Six spin-polarized electrons on Haldane's sphere at 2l = 11 with V₁ repulsion

N = 6 spin-polarized electrons share the 12 orbitals of one Landau level on a sphere, a finite shell with l = 11/2. That is the value 2l = (5/2) N − 4 of Jain's ν = 2/5 state. With n_m the number of pairs of angular momentum 2l − m (m odd), and Haldane's pseudopotentials V_m as coefficients,
H = n₁.
Bound the ground-state energy E.

After allowing for any numerical error, bounds are rounded outwards (lower ones down, upper ones up), and the certificate's constant down. Gaps come from the printed numbers, and the shares of the excess are rounded to sum to 100%.

The 6 numbers n_m ≥ 0 sum to 15. Spread evenly over the pair states they give 4.7727, the mean energy of all 924 states. The occupations 011100001110 of the L_z orbitals give E ≤ 3.0140. An unrestricted determinant (80 ms) gives E ≤ 2.8305. The best vector in 58 occupation states (20 ms) gives E ≤ 1.7387. Gaps to the best upper bound are given as shares of the 3.0340 gained below that mean.

Minimizing ⟨H⟩ over mean n_m, under conditions that every state obeys, bounds E from below. The rank-k density multipole has the square G_k = 6 + 2 Σ R_k(m) n_m ≥ 0, where the 6j symbol in R_k(m) = 12(−1)^m{11/2 11/2 11−m; 11/2 11/2 k} makes it a polynomial in x = (11 − m)(12 − m)/71.5 − 1: R₁ = x, R₂ = (429 x² + 6 x − 143)/280.
The G_k with k ≤ 2 leave the bound at the trivial 0.
With G₁, …, G₃ alone, the minimum 0.2072 has n₁ ≈ 0.2072, n₃ ≈ 11.42, n₉ = 2.1875 and n₁₁ = 1.1875, where R₃ ≈ −0.429, −0.049, −0.532, −1.000 and G₁ = G₂ = G₃ = 0. Dually, with rounded multipliers, every V_m ≥ 0.5257 + 1.2319 R₁ + 1.0170 R₂ + 0.3109 R₃, and Σ R_k n_m ≥ −3, so E ≥ 15·0.5257 − 3·2.5598 ≥ 0.2061.
With G₁, …, G₈ alone, the minimum 0.8865 has n₁ ≈ 0.88659, n₃ ≈ 9.04, n₅ ≈ 2.34, n₉ ≈ 1.92 and n₁₁ ≈ 0.817, where R₈ ≈ −0.016, −0.241, −0.275, −0.510, 1.000 and G₁ = G₂ = G₇ = G₈ = 0. Dually, again with rounded multipliers, every V_m ≥ 0.5330 + 0.9825 R₁ + 0.4960 R₂ + 0.4690 R₇ + 0.4224 R₈, so E ≥ 15·0.5330 − 3·2.3699 ≥ 0.8853.
Each row gives the bound, and the multipole that its minimum violates most, both from unrounded n_m.
conditions | E ≥ | gap | worst multipole | time
G_k, k ≤ 2 | 0.0000 | 57% | G₇ = −9.6 | <1 ms
G_k, k ≤ 3 | 0.2072 | 50% | G₇ = −3.5 | <1 ms
G_k, k ≤ 4 | 0.2072 | 50% | G₇ = −3.5 | <1 ms
G_k, k ≤ 5 | 0.2072 | 50% | G₇ = −3.5 | <1 ms
G_k, k ≤ 6 | 0.2072 | 50% | G₇ = −3.5 | <1 ms
G_k, k ≤ 8 | 0.8865 | 28% | all ≥ 0 | <1 ms

A rounded certificate for the full linear program subtracts
0.491 G₁ + 0.248 G₂ + 0.234 G₇ + 0.211 G₈
from H, leaving the constant −7.104000 and pair energies ≥ 0.532000. So E ≥ 15·0.532000 − 7.104000 ≥ 0.8760. The best trial state's excess of 0.8627 over that sits, by unrounded values, in G₂ (43%), G₈ (31%) and G₇ (24%), with the other 2% in smaller terms. The unrounded certificate, which isn't printed, proves the stronger 0.8865.

For cubic O, O†O + OO† has no three-body part, so it constrains the n_m too. Its positivity for O = a†a†a† (T1: 12 blocks up to 2×2, 30 ms) gives 1.5662 (gap 5.7%). Adding O = a†a†a (T2: 16 blocks up to 6×6, 70 ms) gives 1.7364 (gap 0.076%). In all, 1.7364 ≤ E ≤ 1.7387, with the lower bound from the run with T2, whose own certificate isn't printed.

The mean n_m at each optimum, and the structure factor from all the unrounded n_m (uncertified):
m | x | spread evenly | linear program | + T1, T2 | best trial
1 | 0.54 | 4.77 | 0.89 | 1.74 | 1.74
3 | 0.01 | 3.86 | 9.04 | 7.43 | 7.43
5 | −0.41 | 2.95 | 2.34 | 2.38 | 2.39
7 | −0.72 | 2.05 | 0 | 1.05 | 1.04
9 | −0.92 | 1.14 | 1.92 | 1.78 | 1.78
11 | −1.00 | 0.23 | 0.82 | 0.61 | 0.62
G_k/6 for k = 1, …, 11, linear program: 0, 0, 0.47, 2.43, 0.87, 0.42, 0, 0, 0.43, 1.06, 0.32.
+ T1, T2: 0.00, 0.24, 0.53, 1.85, 0.89, 0.44, 0.15, 0.22, 0.50, 0.83, 0.35.
Best trial: 0.00, 0.25, 0.53, 1.85, 0.88, 0.44, 0.15, 0.22, 0.50, 0.84, 0.35.

With the same H and other fluxes:
2l | E ≥ | E ≤
9 | 3.3999 | 3.4001
10 | 2.6132 | 2.8334
11 | 1.7364 | 1.7387
12 | 1.1315 | 1.4600
The cusp E(10) + E(12) − 2E(11) lies between 0.2673 and 0.8206, so it is positive.